A stack of five layers of electrons and holes

Fermions with the Coulomb interaction fill parallel planes, each with density 1/(πr_s²) and a neutralizing background in that plane, with no tunnelling. In Hartree units, we bound the ground-state energy per particle, ε, for d = 4, 10 and 20.

Layer | Height z | Charge | r_s | Flavours | Principal masses
1 | 0 | −1 | 6 | 2 | 1, 5
2 | d | 1 | 15 | 2 | 5, 25
3 | 2d | 1 | 6 | 4 | 5, 45
4 | 3d | 1 | 6 | 4 | 1, 9
5 | 4d | −1 | 20 | 2 | 0.5, 2

Bounds on ε are rounded outwards (lower ones down, upper ones up). Gaps and the trial's gain come from the printed numbers.

A layer with ν flavours has kinetic energy at least t = 1/(ν m r_s²), and its Fermi sea has the exchange energy −8/(3π√ν r_s), with m the masses' geometric mean and exchange reduced by the ellipse. From above, each layer is independently a sea, a polarized sea or a crystal (a polarized determinant of Gaussians on a triangular lattice). Let x be its share of the particles.

Layer | Share x | t | Exchange | Best state | Kinetic | Potential
1 | 100/325 | 0.00621 | −0.0961 | crystal | 0.0289 | −0.1624
2 | 16/325 | 0.000199 | −0.0385 | crystal | 0.00280 | −0.0711
3 | 100/325 | 0.000463 | −0.0657 | crystal | 0.0101 | −0.1735
4 | 100/325 | 0.00231 | −0.0657 | crystal | 0.0267 | −0.1624
5 | 9/325 | 0.00125 | −0.0291 | crystal | 0.00626 | −0.0497
So Σxt = 0.0028 and ε ≤ −0.137.

From below (Onsager, Lieb–Narnhofer), smear each charge of layer i, and its background, over a ball of radius Rᵢ, and let zᵢⱼ be the layers' distances. By Newton's theorem that can only lower repulsion, and leaves attraction alone if Rᵢ + Rⱼ ≤ zᵢⱼ. The smeared energy is positive, once the self-energies 3x/(5R) are added. A sheet's potential is −2πn|z|, so unsmearing the backgrounds costs xᵢ⟨|zᵢⱼ + h − h′| − zᵢⱼ⟩/r_s,j² for each ordered pair of layers, h and h′ being heights in their balls. Within a layer that's 18xR/(35r_s²). For hollow shells 3/5 and 18/35 become 1/2 and 2/3.

d = 4 | 1 | 2 | 3 | 4 | 5
R | 2.77 | 1.23 | 5.23 | 2.96 | 1.04
R/r_s | 0.46 | 0.082 | 0.87 | 0.49 | 0.052
self-energy | 0.0666 | 0.0240 | 0.0353 | 0.0624 | 0.0160
own background | 0.0122 | 0.0001 | 0.0230 | 0.0130 | 0.00004
Opposite charges about touch for 1–2 (2.77 + 1.23 ≤ 4), 1–3 (2.77 + 5.23 ≤ 8) and 4–5 (2.96 + 1.04 ≤ 4). The overlap 3–4 (5.23 + 2.96 > 4) costs 0.0023 and 2–3 (1.23 + 5.23 > 4) costs 0.0001. So ε ≥ 0.0028 − 0.2043 − 0.0483 − 0.0024, which certifies −0.253.

d = 10 | 1 | 2 | 3 | 4 | 5
R | 5.6 | 4.4 | 6.4 | 5.9 | 4.1
R/r_s | 0.93 | 0.29 | 1.1 | 0.98 | 0.21
self-energy | 0.0330 | 0.0067 | 0.0288 | 0.0313 | 0.0041
own background | 0.0246 | 0.0005 | 0.0281 | 0.0259 | 0.0001
Opposite charges about touch for 1–2 (5.6 + 4.4 ≤ 10) and 4–5 (5.9 + 4.1 ≤ 10). The overlaps 2–3 and 3–4 together cost less than 0.0001. So ε ≥ 0.0028 − 0.1039 − 0.0792 − 0.0001, which certifies −0.181.

d = 20 | 1 | 2 | 3 | 4 | 5
R | 6.4 | 13.6 | 6.5 | 6.4 | 13.6
R/r_s | 1.1 | 0.91 | 1.1 | 1.1 | 0.68
self-energy | 0.0288 | 0.0022 | 0.0284 | 0.0288 | 0.0012
own background | 0.0281 | 0.0015 | 0.0286 | 0.0281 | 0.0005
Opposite charges about touch for 1–2 (6.4 + 13.6 ≤ 20) and 4–5 (6.4 + 13.6 ≤ 20). The overlap 2–3 costs less than 0.0001. So ε ≥ 0.0028 − 0.0894 − 0.0868 − 0.0001, which certifies −0.174.

ε ≥ | d = 4 | d = 10 | d = 20
equal shells | −0.282 (R = 2) | −0.184 (R = 5) | −0.184 (R = 5.4)
unequal shells | −0.236 | −0.184 | −0.181
unequal balls | −0.253 | −0.181 | −0.174
best gap/0.140, the trial's gain over Σxt | 71% | 31% | 26%